Bounding an observable with 2-RDM conditions: 7 electrons in 6 orbitals of the radical cation of trans-diazene

H₂N₂⁺, the radical cation of trans-diazene (SMILES [H]/N=N/[H], with its heavy atoms numbered from the left). Bond lengths in Å: H1–N2, N3–H4 1.04; N2–N3 1.15. We keep 7 electrons in 6 delocalized ROHF/cc-pVDZ orbitals of the doublet, named by their main parts, and freeze the other 8. Filled in the mean field: 1 = σ(H1–N2) − σ(N3–H4), 2 = σ(H1–N2) + σ(N3–H4), 3 = π(N2–N3). Half filled: 4 = π*(N2–N3). Empty: 5 = σ*(H1–N2) + σ*(N3–H4), 6 = σ*(H1–N2) − σ*(N3–H4).

H = Σ h_pq E_pq + ½ Σ (pq|rs)(E_pq E_rs − δ_qr E_ps), where E_pq = a_p†a_q + b_p†b_q, and a and b annihilate up and down electrons. Our bounds are for this finite model, defined by these rounded integrals, with h_pq = h_qp, (pq|rs) = (qp|rs) = (rs|pq) and all others zero. Repulsion integrals under 15 were replaced by their mean field. All energies are in millihartree.
h11 = −3928, h22 = −3846, h33 = −3704, h44 = −3388, h55 = −2577, h66 = −2613, h13 = −4, h15 = 409, h24 = −60, h26 = 407, h35 = −90, h46 = −143
(11|11) = 531, (11|22) = 525, (11|33) = 457, (11|44) = 467, (11|55) = 443, (11|66) = 462, (22|22) = 522, (22|33) = 444, (22|44) = 458, (22|55) = 442, (22|66) = 457, (33|33) = 563, (33|44) = 531, (33|55) = 376, (33|66) = 410, (44|44) = 525, (44|55) = 388, (44|66) = 415, (55|55) = 443, (55|66) = 439, (66|66) = 447
(12|12) = 267, (13|13) = 31, (14|14) = 56, (15|15) = 73, (16|16) = 69, (23|23) = 34, (24|24) = 46, (25|25) = 70, (26|26) = 75, (34|34) = 180, (35|35) = 19, (36|36) = 24, (45|45) = 32, (46|46) = 34, (56|56) = 215
(11|15) = −62, (11|24) = −15, (11|26) = −78, (11|46) = 21, (22|15) = −53, (22|26) = −70, (33|15) = −83, (33|24) = 33, (33|26) = −80, (33|35) = 39, (33|46) = 61, (44|13) = 19, (44|15) = −75, (44|24) = 34, (44|26) = −76, (44|35) = 23, (44|46) = 47, (55|13) = −22, (55|24) = −32, (66|13) = −21, (66|15) = −26, (66|24) = −27, (66|26) = −38
(12|14) = −29, (12|16) = −54, (12|34) = 146, (12|45) = −50, (12|56) = 208, (13|24) = 36, (14|23) = 42, (14|25) = −25, (14|34) = 31, (14|56) = −42, (15|24) = −23, (15|26) = 73, (15|35) = −20, (15|46) = −36, (16|25) = 64, (16|34) = −45, (16|36) = −22, (16|45) = −19, (23|25) = −18, (23|34) = 40, (24|26) = −17, (25|34) = −34, (25|36) = −21, (25|45) = −26, (25|56) = 31, (26|35) = −19, (26|46) = −34, (34|36) = 39, (34|45) = −21, (34|56) = 106, (35|46) = 23, (36|45) = 15, (45|56) = −56

We want two-sided bounds on A = d3, the probability that π(N2–N3) is doubly occupied, in the lowest doublet. Which conditions matter for it? The variational 2-RDM (two-electron reduced density matrix) lower bound, or bootstrap, is a semidefinite program. Its unknowns are the one- and two-body moments (expectation values), and it minimizes ⟨H⟩ under conditions that the true state meets. The moments that it finds, the minimizer, need not be those of any state. They can be taken real, and averaged over spin rotations and the changes of orbitals' signs that leave H unchanged. For an open shell, averaging over rotations makes the program smaller but the bound weaker. We start with the sum rules ⟨N⟩ = 7, ⟨E_pq N⟩ = 7⟨E_pq⟩ and ⟨S²⟩ = ¾, and with ⟨O†O⟩ ≥ 0 for every O that removes two electrons (the P condition), adds two (Q) or moves one (G). To bound A, we minimize ⟨A⟩ or ⟨−A⟩ instead, with the ceiling ⟨H⟩ ≤ −17088.92, which is just above the energy of CISD (up to two electrons moved from 222100). We build several such CI states with the help of the exact eigenvector, and pick one with a small error. At each step we try further conditions, going on to larger ones, up to a limit, if none gains much. We shortlist them by their results, and from that list keep the cheapest that narrows the range at least half as much as the best. Tables also give the gain in the energy bound.

For orbital 1, say, α1 = a1†a1, β1 = b1†b1, α1′ = 1 − α1, n1 = E11, m1 = 2 − n1, q1 = n1 − 1, and z1, s1 and d1 project on zero, single and double occupation. A configuration lists the number of electrons in each orbital. We compare with a trial state, here the lowest doublet eigenvector, at −17089.229. Its main configurations, with their weights rounded down, are 222100 98.2%, 112111 0.44%, 121201 0.15%, 202120 0.12%, 022120 0.12%, 202102 0.11%. Numbers are computed in floating point unless they are called proved. Proved bounds are rounded outwards. Unproved energies and gains can be off by 1 in their last digit, as we round them so that they add up. Working uses the printed numbers, an expectation value given without working uses the unrounded moments, and a 0 may be a small number rounded.

The trial state has ⟨A⟩ = 0.9944. Adding λA to H, made Hermitian, would change its energy by λ⟨A⟩ − ½χλ² to second order, with χ = 0.00782 per hartree. So actual states with a small extra energy g can shift ⟨A⟩ by about √(2χg). P, Q and G bound the energy by −17095.482, which is g = 6.562 below the ceiling, and that suggests a range of ±0.0101. Diagonalizing H + λA for all λ shows that actual doublet states within that g shift it by −0.0244 and +0.0055 at most.

Step 1. The range is 0.9619 to 0.9996, a width of 0.0377. We always look at the end that is further from the trial state's value. Here that is the lower end, the minimizer of ⟨A⟩. We show a few of the moments, rounded, in units of 10⁻⁴. We mostly pick ones that differ a lot from the trial state's, or that A or a test below depends on.
moment | meaning | trial state | minimizer
d3 | π(N2–N3) doubly occupied | 9944 | 9619
d6 | orbital 6 doubly occupied | 30 | 79
m3 | holes in π(N2–N3) | 67 | 433
q4 | excess electrons in π*(N2–N3) | 19 | 332
m2n6 | holes in orbital 2 times electrons in orbital 6 | 111 | 216
E43E63 | electrons from π(N2–N3) to π*(N2–N3) and from π(N2–N3) to orbital 6 | −293 | −640
E61E43 | electrons from orbital 1 to orbital 6 and from π(N2–N3) to π*(N2–N3) | 556 | 932
Against the trial state, the minimizer changes the terms of H that move no electrons by +20.98. Among the others, it saves most on moving two electrons from orbital 1 and π(N2–N3) to π*(N2–N3) and orbital 6 (−3.38), then two electrons from π(N2–N3) to π*(N2–N3) and orbital 6 (−2.71), then two electrons from orbital 2 and π(N2–N3) to orbital 1 and π*(N2–N3) (−1.75).

To find the numbered tests, we scan thousands of simple inequalities at the minimizer, and pick a few that it breaks, favouring short ones with a large estimated gain.

Erdahl's T2 condition is ⟨O†O + OO†⟩ ≥ 0 for any sum O of products of a creator followed by two annihilators. The three-body terms cancel.
(1) This tests the amplitude for moving an electron from π*(N2–N3) to orbital 6 with the T2 operators u = b4†a2a6, v = b6†a2a6 and w = b4†a1a5, writing (u,v) for ⟨u†v + vu†⟩.
(u,u) = ⟨α2β4′α6 + α2′β4α6′⟩ = ⟨α6 + α2′β4 − α2′α6 − β4α6⟩ = 107 + 51 − 57 − 82 = 19
(v,v) = ⟨α2α6β6′ + α2′α6′β6⟩ = ⟨α6 − α2′α6 + α2′β6 − α6β6⟩ = 107 − 57 + 51 − 79 = 22
(w,w) = ⟨α1β4′α5 + α1′β4α5′⟩ = ⟨α5 + α1′β4 − α1′α5 − β4α5⟩ = 111 + 58 − 62 − 61 = 46
(u,v) = ⟨b6†b4α2′ − b6†b4α6⟩ = −12 − 16 = −28
(u,w) = ⟨a2†a6†a5a1⟩ = −22
(v,w) = 0
For O = 4u + 3v + 2w, (O,O) = 16(19) + 9(22) + 4(46) + 24(−28) + 16(−22) + 12(0) = −338, which is impossible. The trial state gives 591.

T1 is like T2, but for products of three annihilators. T2′ extends T2 by letting each of its two squares add its own single annihilators, on any of the same orbitals, to O. Braces limit O to some orbitals. Three sets in braces give the orbitals for each of O's three factors. Doublet or quartet limits O to that spin. We can ask that a few orbitals have a positive reduced density matrix, with only the electron numbers and spins that the other orbitals can complete. Its higher moments are new unknowns, shared with any other condition on those orbitals. The Brillouin conditions are ⟨[H, E_pq]⟩ = 0, which holds in any eigenstate.
A condition's cost is its number of Lagrange multipliers: one for an equation or inequality, and r(r + 1)/2 for each spin block with r rows, which makes 2034 for P, Q and G.
To search for good orbitals for a type of condition, we estimate the gains of many choices for the end that we look at, solve with up to three of the most promising, and list the best for that end. Other candidates may just take the orbitals of a numbered test. In all we solve with 22 conditions, and list 10.
condition | cost | energy gain | least ⟨A⟩ | greatest ⟨A⟩ | width
(1) with any coefficients | 6 | 0.039 | 0.9623 | 0.9996 | 0.0373
Brillouin conditions | 15 | 0.000 | 0.9619 | 0.9993 | 0.0374
quartet T2 on {3,4}†{1,5,6}{2,5,6} | 78 | 0.000 | 0.9629 | 0.9996 | 0.0367
T1 on {3}{1,2}{4,5,6} | 99 | 0.226 | 0.9622 | 0.9996 | 0.0374
T1 on {1,3,4,6} | 220 | 0.155 | 0.9624 | 0.9996 | 0.0372
T2 on {3,4}†{1,2}{1,5,6} | 308 | 0.073 | 0.9637 | 0.9996 | 0.0359
density matrices of {1,2,4}, {2,4,6} and {4,5,6} | 312 | 0.399 | 0.9631 | 0.9995 | 0.0364
T2′ on {2,4,6} | 606 | 0.106 | 0.9622 | 0.9996 | 0.0374
T2′ on {3,4}†{1,2}{3,5,6} | 744 | 0.385 | 0.9648 | 0.9996 | 0.0348
quartet T2 on {3,4,5,6}†{1,2,5,6}{2,3,5,6} | 820 | 1.034 | 0.9672 | 0.9995 | 0.0323
The Brillouin conditions close 0% of the energy gap, and 1% of the range. We keep T2′ on {3,4}†{1,2}{3,5,6}.

Step 2. We look at the lower end, the minimizer of ⟨A⟩.
moment | meaning | trial state | minimizer
d3 | π(N2–N3) doubly occupied | 9944 | 9648
m3 | holes in π(N2–N3) | 67 | 399
m1m2 | holes in orbital 1 times holes in orbital 2 | 49 | 178
m3n6 | holes in π(N2–N3) times electrons in orbital 6 | 52 | 243
E61E43 | electrons from orbital 1 to orbital 6 and from π(N2–N3) to π*(N2–N3) | 556 | 978

(2) This tests the amplitude for moving two electrons from orbitals 2 and 5 to orbitals 1 and 6 with the T1 operators u = a1a3a6, v = a2a3a5 and w = a1a4a5.
(u,u) = ⟨α1α3α6 + α1′α3′α6′⟩ = ⟨α6 + α1′α3′ − α1′α6 − α3′α6⟩ = 110 + 18 − 64 − 57 = 7
(v,v) = ⟨α2α3α5 + α2′α3′α5′⟩ = ⟨α5 + α2′α3′ − α2′α5 − α3′α5⟩ = 106 + 23 − 63 − 46 = 20
(w,w) = ⟨α1α4α5 + α1′α4′α5′⟩ = ⟨α1′ − α1′α4 − α1′α5 + α4α5⟩ = 81 − 52 − 60 + 53 = 22
(u,v) = ⟨a1†a6†a5a2⟩ = −17
(u,w) = ⟨a4†a5†a6a3⟩ = −4
(v,w) = ⟨a1†a4†a3a2⟩ = −18
For O = 2u + 2v + w, (O,O) = 4(7) + 4(20) + 22 + 8(−17) + 4(−4) + 4(−18) = −94, which is impossible. The trial state gives 69.

(3) An orbital that is empty or doubly occupied acts as a spin ½ (Anderson's pseudospin), which adding a pair flips. W = ¼[(n1 − 1)(n2 − 1) + (E12² + E21²)] is a product of the pseudospins of orbitals 1 and 2. It is ¼ or −¾ if neither is singly occupied, and otherwise 0. So W ≤ ¼(1 − s1).
⟨¼(1 − s1) − W⟩ = ⟨¼ m2 + ½ z1 − ¼ m1m2 − ½ E21²⟩ = ¼(162) + ½(40) − ¼(178) − ½(41) = −4.5, which is impossible. The trial state gives 7.3.

We solve with 29 conditions, and list 10. From a long list like this one we also drop some at random, but never the best of all for that end.
condition | cost | energy gain | least ⟨A⟩ | greatest ⟨A⟩ | width
(3) alone | 1 | 0.000 | 0.9649 | 0.9996 | 0.0347
(2) with any coefficients | 6 | 0.032 | 0.9656 | 0.9996 | 0.0340
Brillouin conditions | 15 | 0.013 | 0.9651 | 0.9993 | 0.0342
(3) for every choice of orbitals | 30 | 0.000 | 0.9649 | 0.9996 | 0.0347
T1 on {4}{1,3,4}{3,5,6} | 120 | 0.205 | 0.9660 | 0.9996 | 0.0336
T1 on {1,2}{3,4}{5,6} | 172 | 0.380 | 0.9681 | 0.9996 | 0.0315
T2 on {5,6}†{3,5,6}{4,5,6} | 484 | 0.111 | 0.9653 | 0.9996 | 0.0343
density matrix of {3,4,5,6} | 846 | 1.068 | 0.9690 | 0.9994 | 0.0304
T1 on {1,3,4,5,6} | 875 | 0.719 | 0.9679 | 0.9995 | 0.0316
T1 on {3,5,6}{4,5,6}{1,2,3,4} | 1217 | 2.150 | 0.9764 | 0.9995 | 0.0231
We keep T1 on {3,5,6}{4,5,6}{1,2,3,4}.

Step 3. We look at the lower end, the minimizer of ⟨A⟩.
moment | meaning | trial state | minimizer
d3 | π(N2–N3) doubly occupied | 9944 | 9764
m3 | holes in π(N2–N3) | 67 | 266
q4 | excess electrons in π*(N2–N3) | 19 | 177
m1m3 | holes in orbital 1 times holes in π(N2–N3) | 21 | 111
E61E43 | electrons from orbital 1 to orbital 6 and from π(N2–N3) to π*(N2–N3) | 556 | 824

(4) W = ¼[(n1 − 1)(n3 − 1) + (E13² + E31²)] is a product of the pseudospins of orbital 1 and π(N2–N3). It is ¼ or −¾ if neither is singly occupied, and otherwise 0. So W ≤ ¼(1 − s3).
⟨¼(1 − s3) − W⟩ = ⟨¼ m1 + ½ z3 − ¼ m1m3 − ½ E31²⟩ = ¼(151) + ½(30) − ¼(111) − ½(57) = −3.5, which is impossible. The trial state gives 23.8.

A triangle inequality says that the probabilities of an occupation pattern on three spin orbitals and of its opposite have a nonnegative sum.
We solve with 22 conditions, and list 10.
condition | cost | energy gain | least ⟨A⟩ | greatest ⟨A⟩ | width
(4) alone | 1 | 0.000 | 0.9765 | 0.9995 | 0.0230
Brillouin conditions | 15 | 0.015 | 0.9765 | 0.9992 | 0.0227
T1 on {2}{1,3,5}{2,4,6} | 141 | 0.106 | 0.9767 | 0.9995 | 0.0228
T1 on {2,4,5,6} | 220 | 0.055 | 0.9765 | 0.9995 | 0.0230
all triangle inequalities | 440 | 0.000 | 0.9764 | 0.9994 | 0.0230
T2′ on {1,2}†{1,2,4}{1,2,6} | 744 | 0.110 | 0.9766 | 0.9995 | 0.0229
T1 on {1,2,4,5,6} | 875 | 0.432 | 0.9777 | 0.9993 | 0.0216
T1 on {1,3,4}{1,2,3,4,5}{1,2,3,4,6} | 1786 | 0.879 | 0.9794 | 0.9993 | 0.0199
all of T1 | 2695 | 1.794 | 0.9831 | 0.9990 | 0.0159
T2 on {1,2,4,5,6}†{1,2,5,6}{1,2,5,6} | 3705 | 0.434 | 0.9776 | 0.9993 | 0.0217
We keep all of T1.

Step 4. We look at the lower end, the minimizer of ⟨A⟩.
moment | meaning | trial state | minimizer
d3 | π(N2–N3) doubly occupied | 9944 | 9831
m3 | holes in π(N2–N3) | 67 | 198
q4 | excess electrons in π*(N2–N3) | 19 | 102
E21E43 | electrons from orbital 1 to orbital 2 and from π(N2–N3) to π*(N2–N3) | −3 | −49
E43E63 | electrons from π(N2–N3) to π*(N2–N3) and from π(N2–N3) to orbital 6 | −293 | −485

The stability condition is ⟨[O†, [H, O]]⟩ ≥ 0 for every combination O of the E_pq, which keeps N and S and so can't lower the energy.
We solve with 19 conditions, and list 10.
condition | cost | energy gain | least ⟨A⟩ | greatest ⟨A⟩ | width
Brillouin conditions | 15 | 0.000 | 0.9832 | 0.9988 | 0.0156
quartet T1 | 210 | 0.000 | 0.9831 | 0.9990 | 0.0159
all triangle inequalities | 440 | 0.000 | 0.9831 | 0.9990 | 0.0159
stability condition | 666 | 0.000 | 0.9831 | 0.9990 | 0.0159
density matrix of {1,2,5,6} | 846 | 0.129 | 0.9834 | 0.9989 | 0.0155
T1 on {1,2,3,4,5} | 875 | 0.000 | 0.9831 | 0.9990 | 0.0159
T2 on {1,2,3,4,6}†{1,2}{5,6} | 1030 | 0.039 | 0.9831 | 0.9990 | 0.0159
T2 on {1,2,3,4,6}†{1,2}{4,5,6} | 2295 | 0.048 | 0.9832 | 0.9990 | 0.0158
quartet T2 | 4095 | 0.285 | 0.9843 | 0.9986 | 0.0143
T2 on {1,2,3,4,5,6}†{1,2,3,5,6}{1,2,3,5,6} | 13155 | 0.555 | 0.9855 | 0.9987 | 0.0132
We keep quartet T2.

In one more step we solve with 14 conditions, but the one that we would keep narrows the range by only 2%. We stop without it.

For comparison, we add whole conditions to P, Q and G in place of ours.
condition | cost | energy gap | width | width with the Brillouin conditions too
all of T1 | 2695 | 1.939 | 0.0159 | 0.0156
all of T2′ | 30201 | 0.156 | 0.0061 | 0.0059

For the member of the multiplet with Sz = S, which S₊ annihilates, instead of the average over rotations, P, Q and G alone would cost 5772 and leave an energy gap of 2.311.

For the conditions that we kept, the Lagrange multipliers write A and −A as constants plus terms with nonnegative expectation values (sum-of-squares certificates, too long to print). Rounding them and the trial state, checking in exact arithmetic and rounding the result outwards proves 0.9843 ≤ ⟨A⟩ ≤ 0.9987.